Building the Kantorovich potential of four electrons on 10 sites of a square lattice

A finite lattice model has four electrons, at most one per site. The sites are A (2,0), B (3,0), C (4,0), D (0,1), E (1,1), F (2,1), G (3,1), H (4,1), J (1,2), K (2,2):

      A B C
  D E F G H
    J K

The Coulomb pair energy 60/r is rounded to w = 60, 42, 30, 27, 21, 20, 19, 17, 15, 15 at squared distances r² = 1, 2, 4, 5, 8, 9, 10, 13, 16, 17. The mean occupations are ρ = A 0.4, B 0.2, C 0.2, D 0.8, E 0.6, F 0.4, G 0.2, H 0.2, J 0.6, K 0.4. A plan is a mixture of configurations (lists of occupied sites) with these means, and V is the least mean repulsion of any plan. No quantum state with these occupations has less.

The pair energies are
   B  C  D  E  F  G  H  J  K
A 60 30 27 42 60 42 27 27 30
B    60 19 27 42 60 42 21 27
C       15 19 27 42 60 17 21
D          60 30 20 15 42 27
E             60 30 20 60 42
F                60 30 42 60
G                   60 27 42
H                      19 27
J                         60

Given any potential u on the sites, call a configuration's repulsion minus its sum of u its net energy. If c is the lowest of the 210 net energies, averaging gives V ≥ c + Σ u_i ρ_i. Start from the Hartree potential Σ_{j≠i} w_ij ρ_j, rounded: u = A 131, B 128, C 97, D 109, E 161, F 165, G 140, H 101, J 138, K 142. The lowest are ACEK, AEHK, BEHK, with c = 184 − 131 − 97 − 161 − 142 = −347, so V ≥ −347 + 535 = 188.

If every lowest configuration has at most k electrons in a set S, but ρ(S) > k, raising u on S by δ gains δ(ρ(S) − k), until a fuller configuration ties. Each step scans many sets for an S with a large gain. It lists the configurations that are lowest, then one that ties with them soonest and its present net energy. A site written twice counts double, and is raised by 2δ.
1. S = ADEFJK has ρ = 3.2 but gets at most 3 from ACEK, AEHK, BEHK. ADEK has 4 there, at 228 − 131 − 109 − 161 − 142 = −315, so δ = 32. Now u = (163, 128, 97, 141, 193, 197, 140, 101, 170, 174), c = −443, V ≥ 194.4.
2. S = CDGH has ρ = 1.4 but gets 1 from ACEK, ADEK, ADFJ, AEHK. CDFJ has 2 there, at 173 − 97 − 141 − 197 − 170 = −432, so δ = 11. Now u = (163, 128, 108, 152, 193, 197, 151, 112, 170, 174), c = −454, V ≥ 198.8.
3. S = BEJ has ρ = 1.4 but gets 1 from ACEK, ADEK, ADFJ, AEHK, CDFJ. BDFJ has 2 there, at 196 − 128 − 152 − 197 − 170 = −451, so δ = 3. Now u = (163, 131, 108, 152, 196, 197, 151, 112, 173, 174), c = −457, V ≥ 200.
4. S = BCDEGH has ρ = 2.2 but gets at most 2 from ACEK, ADEK, ADFJ, AEHK, BDFJ, CDFJ. DEGK has 3 there, at 221 − 152 − 196 − 151 − 174 = −452, so δ = 5. Now u = (163, 136, 113, 157, 201, 197, 156, 117, 173, 174), c = −467, V ≥ 201.
5. S = EJ has ρ = 1.2 but gets 1 from ACEK, ADEK, AEHK, BDFJ, CDFJ, DEGK. AEGJ has 2 there, at 228 − 163 − 201 − 156 − 173 = −465, so δ = 2. Now u = (163, 136, 113, 157, 203, 197, 156, 117, 175, 174), c = −469, V ≥ 201.4.
6. S = DEHJ has ρ = 2.2 but gets at most 2 from ACEK, ADEK, AEGJ, AEHK, BDFJ, CDFJ, DEGK. DFHJ has 3 there, at 178 − 157 − 197 − 117 − 175 = −468, so δ = 1. Now u = (163, 136, 113, 158, 204, 197, 156, 118, 176, 174), c = −471, V ≥ 201.6.
7. S = BCDEEHJ has ρ = 3.2 but gets 3 from ADEK, AEGJ, AEHK, BDFJ, CDFJ, DEGK, DFHJ. BDEK has 4 there, at 202 − 136 − 158 − 204 − 174 = −470, so δ = 1. Now u = (163, 137, 114, 159, 206, 197, 156, 119, 177, 174), c = −474, V ≥ 201.8.

The lowest configurations can now be mixed into ρ, and such a plan attains the bound:
probability | configuration | repulsion | sum of u
0.2 | ADEK | 27 + 42 + 30 + 60 + 27 + 42 = 228 | 702
0.2 | AEGJ | 42 + 42 + 27 + 30 + 60 + 27 = 228 | 702
0.2 | BDEK | 19 + 27 + 27 + 60 + 27 + 42 = 202 | 676
0.2 | CDFJ | 15 + 27 + 17 + 30 + 42 + 42 = 173 | 647
0.2 | DFHJ | 30 + 15 + 42 + 30 + 42 + 19 = 178 | 652
Hence V = 0.2·228 + 0.2·228 + 0.2·202 + 0.2·173 + 0.2·178 = 201.8, which is 65.56 below the mean field, Σ_{i<j} w_ij ρ_i ρ_j = 267.36. Relative to that 65.56, the gap was 21% initially, 4.6% after step 2, 1.2% after step 4 and 0.31% after step 6.